The Hartree–Fock weight in H₂CNF, from energy moments

H₂CNF has a symmetric H₂C–N unit in the yz plane, with z pointing from C to N, and F turned about z by τ from the +y side. It has C–H = 1.10 Å, C–N = 1.27 Å, N–F = 1.39 Å, ∠HCN = 119°, ∠CNF = 109° and τ = 0°. Ĥ is the Coulomb Hamiltonian of 14 electrons (10 more are frozen) in 10 orbitals: 6a′² 7a′² 8a′² 1a″² 9a′² 10a′² 2a″² of Hartree–Fock (RHF) in cc-pVDZ, and the lowest 3 of the 5 virtual combinations closest to the STO-3G space. Its rounded integrals define a finite-basis problem, not the continuum one. Energies are in mEh, with totals counted from E(RHF) = −192.831 Eh. The Fock levels are 6a′ −857 (33% on C), 7a′ −720 (41% on F), 8a′ −706 (38% on F), 1a″ −684 (82% on F), 9a′ −597 (46% on F), 10a′ −491 (64% on N), 2a″ −459 (43% on N), 3a″ 220 (56% on C), 11a′ 356 (50% on N) and 12a′ 541 (55% on H). Percentages are uncertified weights of orbitals on sets of like atoms and, below, of vectors in excitations i → a of the RHF determinant (only the largest are listed).

ψ is the lowest of 2528 ¹A′ states (in Cs), with energy E₀. Bound w = |⟨Φ|ψ⟩|², for the RHF determinant Φ, from its Lanczos coefficients a_k (diagonal) and b_k, which encode its energy moments, and a sharp floor under the second level. Bounds are rounded outwards. Widths are taken from the printed bounds; other table entries, intermediate steps and diagnostics use unrounded values.

As exceptions, (V/D)², the share of the variance and the share of the slack come from the printed numbers.

The second ¹A′ level (67% 10a′ → 11a′), rounded down, is β = 320. A verified Cholesky factorization of Ĥ − β plus a rank-one term proves that only ψ lies below it (this step needs the whole matrix, and is not timed below). So w is Φ's whole weight below 320. These are the heaviest excitations in ψ, each with the norm V and mean energy D of its part of ĤΦ, and the first-order weight (V/D)² (all uncertified):
excitation | coupling V | energy D | (V/D)² | weight in ψ
2a″² → 3a″² | 139 | 733 | 0.036 | 0.033
1a″ 2a″ → 3a″² | 67 | 1204 | 0.0031 | 0.0045
8a′² → 11a′² | 77 | 1444 | 0.0028 | 0.0024
10a′² → 11a′² | 51 | 959 | 0.0028 | 0.0021
8a′ 10a′ → 11a′² | 50 | 1195 | 0.0018 | 0.0016

Their V² make up 37% of the variance, b₁² = 306.45². With a₁ = 0, Cantelli's inequality gives w ≥ 320²/(320² + 306.45²) ≈ 0.521. Next, a₂ = 1406.16, so the Ritz values are 703.08 ∓ √(703.08² + 306.45²) = −63.88 and 1470.04. As E₀ is below the first, averaging (Ĥ − 1470.04)² in Φ gives w ≤ (306.45² + 1470.04²)/1533.92² ≈ 0.959 (Gauss). For the other side, the pivots of the Lanczos matrix minus β start from d₁ = −320, with d₂ = 1406.16 − 320 + 306.45²/320 = 1379.6. Closing the chain with a* = β + b₂²/d₂ = 320 + 620.61²/1379.6 = 599.2 makes β an eigenvalue, with the levels −98.6, 320 and 1783.9 (Gauss–Radau) and the lowest eigenvector (1, −0.3217, 0.2861). No spectrum with these moments has less weight below β (Chebyshev–Markov–Stieltjes), so w ≥ 1/(1 + 0.3217² + 0.2861²) ≈ 0.843.

Repeating this for 10 steps (51 ms to find a_k and b_k), the lowest levels also enclose E₀ (Lehmann, Ritz). The last column uses the uncertified w = 0.93022:
k | a_k | b_k | d_k | a* | E₀ ≥ | E₀ ≤ | w ≥ | w ≤ | width/(1 − w)
1 | 0 | 306 | −320 | 27 | −293.5 | 0 | 0.521 | 1 | 6.9
2 | 1406 | 621 | 1380 | 599 | −98.6 | −63.8 | 0.843 | 0.959 | 1.7
3 | 2022 | 1141 | 1423 | 1235 | −82.2 | −72.5 | 0.900 | 0.943 | 0.62
4 | 3047 | 1557 | 1812 | 1659 | −78.4 | −75.0 | 0.917 | 0.936 | 0.27
5 | 4295 | 2100 | 2636 | 1993 | −77.1 | −75.7 | 0.9245 | 0.9325 | 0.11
6 | 5601 | 2656 | 3608 | 2276 | −76.46 | −75.97 | 0.9280 | 0.9314 | 0.049
7 | 6197 | 3709 | 3921 | 3829 | −76.29 | −76.04 | 0.9291 | 0.9310 | 0.027
8 | 7387 | 2913 | 3558 | 2705 | −76.21 | −76.09 | 0.92981 | 0.93069 | 0.013
9 | 5055 | 2531 | 2351 | 3045 | −76.176 | −76.125 | 0.93003 | 0.93049 | 0.0066
10 | 5267 | 2252 | 2222 | 2602 | −76.165 | −76.142 | 0.93013 | 0.93036 | 0.0033

At k = 3, 70% of the slack is in the lower bound, whose spectrum puts 0.063 at 320. The true second level has 0.00032, and the heaviest excited levels have 0.0033 at 362 (56% 2a″ → 3a″), 0.019 at 657 (66% 2a″² → 3a″²) and 0.0033 at 760 (33% 6a′ → 11a′), uncertified. Lowering β to 122 or 3 would leave w ≥ 0.811 or 0.478. Knowing E₀ = −76.16 would give Eckart's w ≥ 320/396.16 ≈ 0.807, and Gordon's w ≤ 1/(1 + (76.16/306.45)²) ≈ 0.942, and then [0.914, 0.934] at k = 2, [0.9257, 0.9311] at k = 3 and [0.9288, 0.9306] at k = 4.

Varying N–F, with new orbitals each time:
N–F | b₁ | a₂ | b₂ | β | w ≥ (Cantelli) | w at k = 2 | w later | heaviest excitation
1.20 Å | 289 | 1537 | 716 | 400 | 0.657 | [0.881, 0.969] | [0.9384, 0.9413] at k = 6 | 3.5% 2a″² → 3a″²
1.39 Å | 306 | 1406 | 621 | 320 | 0.521 | [0.843, 0.959] | [0.9280, 0.9314] at k = 6 | 3.3% 2a″² → 3a″²
1.60 Å | 318 | 1238 | 602 | 162 | 0.206 | [0.669, 0.945] | [0.9026, 0.9057] at k = 8 | 2.8% 2a″² → 3a″²
1.90 Å | 317 | 1126 | 628 | 20 | 0.003 | [0.240, 0.936] | [0.8415, 0.8448] at k = 11 | 6.5% 10a′² → 11a′²
2.20 Å | 311 | 1105 | 644 | −54 | none | [0.011, 0.936] | [0.7533, 0.7561] at k = 15 | 11% 10a′² → 11a′²

So w falls at each step from 1.20 Å to 2.20 Å.